Ising model on the Shastry–Sutherland lattice: how to share the energy among clusters

The infinite Shastry–Sutherland lattice has sites (1,−2), (−2,−1), (2,1), (−1,2), repeated with periods (6,0) and (0,6), with metric R² = x² + y². Each site has a spin σ = ±1, and H = Σ J σᵢσⱼ − Σ h σᵢ, counting each pair once, with couplings labelled by symmetry class.

class | R² | example | pairs per site
1 | 8 | (4,−1) to (2,1) | 1/2
2 | 10 | (2,1) to (−1,2) | 2
5 | 34 | (1,−2) to (−4,1) | 2

Bound the ground-state energy per site, E₀, for (J₁, J₂, J₅, h) = (4, −2, 1, 1), (4, 3, −1, 10) and (8, −6, 7, 10).

With spatial averages M = ⟨σ⟩ and C = ⟨σᵢσⱼ⟩, the energy per site is E = (1/2)J₁C₁ + 2J₂C₂ + 2J₅C₅ − hM. If a cluster's energy ε averages to E over its symmetry images, then E₀ ≥ min ε. Equal shares divide each coefficient by the number of such terms in the cluster. Optimized shares, from a linear program, move weight between terms that are congruent under the lattice's symmetries. Consistent marginals also allow differences of congruent products that are not in H, which average to zero too. Every bound is checked exactly on all states. The clusters need not be nested, and a site's letter also stands for its value.

sites | cluster | terms in M, C₁, C₂, C₅ | states up to symmetry
4 | a (4,−1), b (2,1), c (−1,2), d (1,4) | 4, 2, 2, 2 | 12
6 | a (−1,−4), b (1,−2), c (4,−1), d (2,1), e (5,2), f (7,4) | 6, 3, 4, 4 | 30
8 | a (−1,−4), b (1,−2), c (−2,−1), d (4,−1), e (−4,1), f (2,1), g (−1,2), k (1,4) | 8, 4, 8, 8 | 70
10 | a (−1,−4), b (5,−4), c (1,−2), d (7,−2), e (4,−1), f (2,1), g (−1,2), k (5,2), l (1,4), m (7,4) | 10, 5, 8, 8 | 312
12 | a (2,−5), b (−1,−4), c (−5,−2), d (1,−2), e (−2,−1), f (4,−1), g (−4,1), k (2,1), l (−1,2), m (5,2), o (1,4), p (−2,5) | 12, 4, 16, 8 | 1044

The 4-site cluster can be checked by hand. The table below lists its states up to symmetry, with their sums of the terms in M, C₁, C₂, C₅, and their energies.
For (4, −2, 1, 1), equal shares for (M, C₁, C₂, C₅) are (−1/4, 1, −2, 1), which gives ε₁ ≥ −13/2. Adding −(1/4)(c + d) + (3/4)b − (1/4)a + (3/2)cd − (3/2)ab, which averages to 0, gives ε₁′ ≥ −3.
For (4, 3, −1, 10), equal shares are (−5/2, 1, 3, −1), which gives ε₂ ≥ −13. Adding (1/6)(c + d) − (5/2)b + (13/6)a + (2/3)cd − (2/3)ab, which averages to 0, gives ε₂′ ≥ −20/3.
For (8, −6, 7, 10), equal shares are (−5/2, 2, −6, 7), which gives ε₃ ≥ −31. Adding −(13/6)(c + d) + (41/6)b − (5/2)a + (19/3)cd − (19/3)ab, which averages to 0, gives ε₃′ ≥ −40/3.

abcd | sums of its terms | 4ε₁ | ε₁′ | 2ε₂ | 3ε₂′ | 2ε₃ | 3ε₃′
++++ | 4, 2, 2, 2 | −4 | −1 | −8 | −12 | −8 | −12
+++− | 2, 0, 0, 0 | −2 | −3 | −10 | −20 | −10 | −40
++−− | 0, 2, −2, −2 | 16 | 5 | −4 | −8 | 4 | 32
+−++ | 2, 0, −2, 2 | 22 | 7 | −26 | −20 | 42 | 60
+−+− | 0, −2, 0, 0 | −8 | −3 | −4 | 8 | −8 | −40
+−−− | −2, 0, 2, −2 | −22 | −3 | 26 | 56 | −42 | −40
−+++ | 2, 0, 2, −2 | −26 | −3 | 6 | 0 | −62 | −40
−++− | 0, −2, 0, 0 | −8 | −1 | −4 | −20 | −8 | 16
−+−− | −2, 0, −2, 2 | 26 | 11 | −6 | −20 | 62 | 172
−−++ | 0, 2, −2, −2 | 16 | 3 | −4 | −4 | 4 | −20
−−+− | −2, 0, 0, 0 | 2 | −3 | 10 | 12 | 10 | −36
−−−− | −4, 2, 2, 2 | 4 | 1 | 32 | 48 | 32 | 48

For (4, −2, 1, 1), take σ = −1 only where y ≡ 1, 2, 4, 5 mod 12 (8-site cell). Its moments (M, C₁, C₂, C₅) are (0, 0, 1/2, −1/2), so E₀ ≤ −3. The table gives a lowest state of each cluster under equal shares, and its lower bounds. Gaps, in brackets, are relative to the ordering energy (a uniformly random configuration’s energy minus this one’s), 3. Consistent marginals gain nothing over optimized shares on these clusters.

sites | lowest state | equal | optimized
4 | −+++ | −13/2 (117%) | −3
6 | −++++− | −7 (133%) | −3
8 | +++−−+++ | −7/2 (17%) | −3
10 | −++−++++−− | −22/5 (47%) | −3
12 | +++++−−+++++ | −11/3 (22%) | −3

So E₀ = −3. On 4 sites equal shares pick −+++, which, averaged over the cluster's symmetries, gives ⟨ab⟩ = −1 but ⟨cd⟩ = 1, although these are congruent.

For (4, 3, −1, 10), take σ = −1 only where y ≡ 1, 5 mod 9 (12-site cell). Its moments are (1/3, −1/3, −1/3, 1/3), so E₀ ≤ −20/3. Gaps, in brackets, are relative to the ordering energy, 20/3. Consistent marginals gain nothing over optimized shares on these clusters.

sites | lowest state | equal | optimized
4 | +−++ | −13 (95%) | −20/3
6 | +−++−+ | −12 (80%) | −20/3
8 | ++−++−++ | −9 (35%) | −20/3
10 | ++++−−++++ | −8 (20%) | −20/3
12 | ++++−++−++++ | −23/3 (15%) | −20/3

So E₀ = −20/3. On 4 sites equal shares pick +−++, which gives ⟨b⟩ = −1 but ⟨c⟩ = 1.

For (8, −6, 7, 10), take σ = −1 only where y ≡ 1, 2 mod 9 (12-site cell). Its moments are (1/3, −1/3, 1/3, −1/3), so E₀ ≤ −40/3. Gaps, in brackets, are relative to the ordering energy, 40/3. Consistent marginals gain nothing over optimized shares on these clusters.

sites | lowest state | equal | optimized
4 | −+++ | −31 (133%) | −40/3
6 | −++++− | −92/3 (130%) | −40/3
8 | +++−−+++ | −18 (35%) | −40/3
10 | −++−++++−− | −87/5 (31%) | −40/3
12 | +++++−−+++++ | −59/3 (48%) | −40/3

So E₀ = −40/3.

The linear programs for the two largest clusters took 0.1 s on 10 sites and 0.5 s on 12 sites.